Critical couplings of the tail 1/r³ with interior 1/r in four dimensions, from Birman–Schwinger traces

In the continuum in four dimensions, H = −∇² − g v(r) (ħ = 1, mass ½), with v(r) = 1/r for r < 1 and v(r) = 1/r³ beyond. Bound states with ℓ = 0 appear at couplings g₁ < g₂ < …. Bound the first two from the sums Tₙ = Σⱼ gⱼ⁻ⁿ, then repeat for ℓ = 1 and for ℓ = 2.

Bounds are rounded outwards (lower ones down, upper ones up). Percentages come from the printed numbers.

At zero energy and r < 1 the radial function is f, with f″ + 3f′/r = −g v f and f(0) = 1, and for r > 1 the decaying radial function is h/r², with h″ − h′/r = −g v h and h(∞) = 1. They match when the Jost function D(g) = f h + (f′h − f h′)/2, at r = 1, vanishes. In f = Σ(−g)ⁿfₙ and h = Σ(−g)ⁿhₙ, each order multiplies by v and then turns r^p into r^(p+2)/((p + 2)(p + 4)) inside, and r^(−p) into r^(2−p)/((p − 2)p) outside. With D = Σ(−g)ⁿdₙ:

f₁ = r/3 and h₁ = 1/(3r), so at r = 1, f₁ = 1/3, f₁′ = 1/3, h₁′ = −1/3
d₁ = 1/2 + 1/2 = 1
f₂ = r²/24 and h₂ = 1/(24r²), so at r = 1, f₂ = 1/24, f₂′ = 1/12, h₂′ = −1/12
d₂ = 1/12 + 2/9 + 1/12 = 7/18 ≈ 0.3888889
f₃ = r³/360 and h₃ = 1/(360r³), so at r = 1, f₃ = 1/360, f₃′ = 1/120, h₃′ = −1/120
d₃ = 1/144 + 5/144 + 5/144 + 1/144 = 1/12 ≈ 0.08333333
d₄ = 11/960, d₅ = 143/129600, d₆ = 143/1814400

Decimals are shown rounded, and later steps use unrounded values. D is the determinant Π(1 − g/gⱼ) of a positive kernel, so T₁ = d₁, T₂ = d₁T₁ − 2d₂, and so on by Newton's identities:

T₂ = 1 − 7/9 = 2/9 ≈ 0.2222222
T₃ = 2/9 − 7/18 + 1/4 = 1/12 ≈ 0.08333333
T₄ = 1/12 − 7/81 + 1/12 − 11/240 = 223/6480 ≈ 0.03441358
T₅ ≈ 0.01458333, T₆ ≈ 0.006228934

Positivity means Tₙ^(−1/n) < g₁ < Tₙ₋₁/Tₙ. By Bonferroni's inequalities, the first zero of D cut off at order n is a lower bound for odd n and an upper one for even n. A validated node count gives 2.332090 < g₁ < 2.332091, and brackets give each printed bound's relative error, from the middle of that interval.

n | Tₙ^(−1/n) | Tₙ₋₁/Tₙ | zero at order n
1 | 1.00 (57%) | none | 1.00 (57%)
2 | 2.12 (9.1%) | 4.50 (93%) | none
3 | 2.289 (1.8%) | 2.67 (14%) | 1.73 (26%)
4 | 2.321 (0.48%) | 2.422 (3.9%) | none
5 | 2.3293 (0.12%) | 2.360 (1.2%) | 2.246 (3.7%)
6 | 2.33129 (0.034%) | 2.3413 (0.39%) | 2.348 (0.68%)

Four traces also define a 2×2 Ritz problem, (T₁ − gT₂)(T₃ − gT₄) = (T₂ − gT₃)², or g² − (927/41)g + 1980/41 = 0. Its roots G₁ ≈ 2.388175 and G₂ ≈ 20.222 give g₁ ≤ 2.389, 1.6 times closer than T₃/T₄, and g₂ ≤ 20.3. Taking G₂⁻⁴ ≈ 5.98×10⁻⁶ out of T₄ raises that trace's bound from 2.32176 to g₁ ≥ 2.32186, which removes 0.97% of its error. Taking G₁⁻³ ≈ 0.073418 out of T₃ gives g₂ ≥ 4.65, which is 29% below the node count's g₂ ≈ 6.5937.

For ℓ = 1, the divisors are (p + 2)(p + 6) and (p − 2)(p + 2), and D = f h + (f′h − f h′)/4:
f₁ = r/5 and h₁ = 1/(5r), so at r = 1, f₁ = 1/5, f₁′ = 1/5, h₁′ = −1/5
d₁ = 1/4 + 1/4 = 1/2 = 0.5
f₂ = r²/60 and h₂ = 1/(60r²), so at r = 1, f₂ = 1/60, f₂′ = 1/30, h₂′ = −1/30
d₂ = 1/40 + 3/50 + 1/40 = 11/100 = 0.11
f₃ = r³/1260 and h₃ = 1/(1260r³), so at r = 1, f₃ = 1/1260, f₃′ = 1/420, h₃′ = −1/420
d₃ = 1/720 + 7/1200 + 7/1200 + 1/720 = 13/900 ≈ 0.01444444
d₄ = 13/10080
T₂ = 1/4 − 11/50 = 3/100 = 0.03
T₃ = 3/200 − 11/200 + 13/300 = 1/300 ≈ 0.003333333
T₄ = 1/600 − 33/10000 + 13/1800 − 13/2520 = 271/630000 ≈ 0.0004301587
Then g² − (7250/113)g + 48300/113 = 0, so 6.94 ≤ g₁ ≤ 7.56 and, from T₃, 9.9 ≤ g₂ ≤ 56.7.

For ℓ = 2, the divisors are (p + 2)(p + 8) and (p − 2)(p + 4), and D = f h + (f′h − f h′)/6:
f₁ = r/7 and h₁ = 1/(7r), so at r = 1, f₁ = 1/7, f₁′ = 1/7, h₁′ = −1/7
d₁ = 1/6 + 1/6 = 1/3 ≈ 0.3333333
f₂ = r²/112 and h₂ = 1/(112r²), so at r = 1, f₂ = 1/112, f₂′ = 1/56, h₂′ = −1/56
d₂ = 1/84 + 4/147 + 1/84 = 5/98 ≈ 0.05102041
f₃ = r³/3024 and h₃ = 1/(3024r³), so at r = 1, f₃ = 1/3024, f₃′ = 1/1008, h₃′ = −1/1008
d₃ = 1/2016 + 3/1568 + 3/1568 + 1/2016 = 17/3528 ≈ 0.004818594
d₄ = 323/1016064
T₂ = 1/9 − 5/49 = 4/441 ≈ 0.009070295
T₃ = 4/1323 − 5/294 + 17/1176 = 5/10584 ≈ 0.0004724112
T₄ = 5/31752 − 10/21609 + 17/10584 − 323/254016 = 365/12446784 ≈ 0.00002932484
Then g² − (6027/47)g + 412776/235 = 0, so 13.58 ≤ g₁ ≤ 15.6 and, from T₃, 16.8 ≤ g₂ ≤ 112.7.

In these two cases node counts give g₁ ≈ 7.0691 and 14.067, and g₂ ≈ 14.396 and 24.682, so g₂/g₁ goes from 2.83 to 2.04 and 1.75. Bargmann's 1/T₁ now falls short of g₁ by 72% and 79%, and T₂^(−1/2) by 18% and 25%. These intervals don't order the second ℓ = 0 level and the first ℓ = 2 level, which the node count puts at g ≈ 6.5937 and 14.067.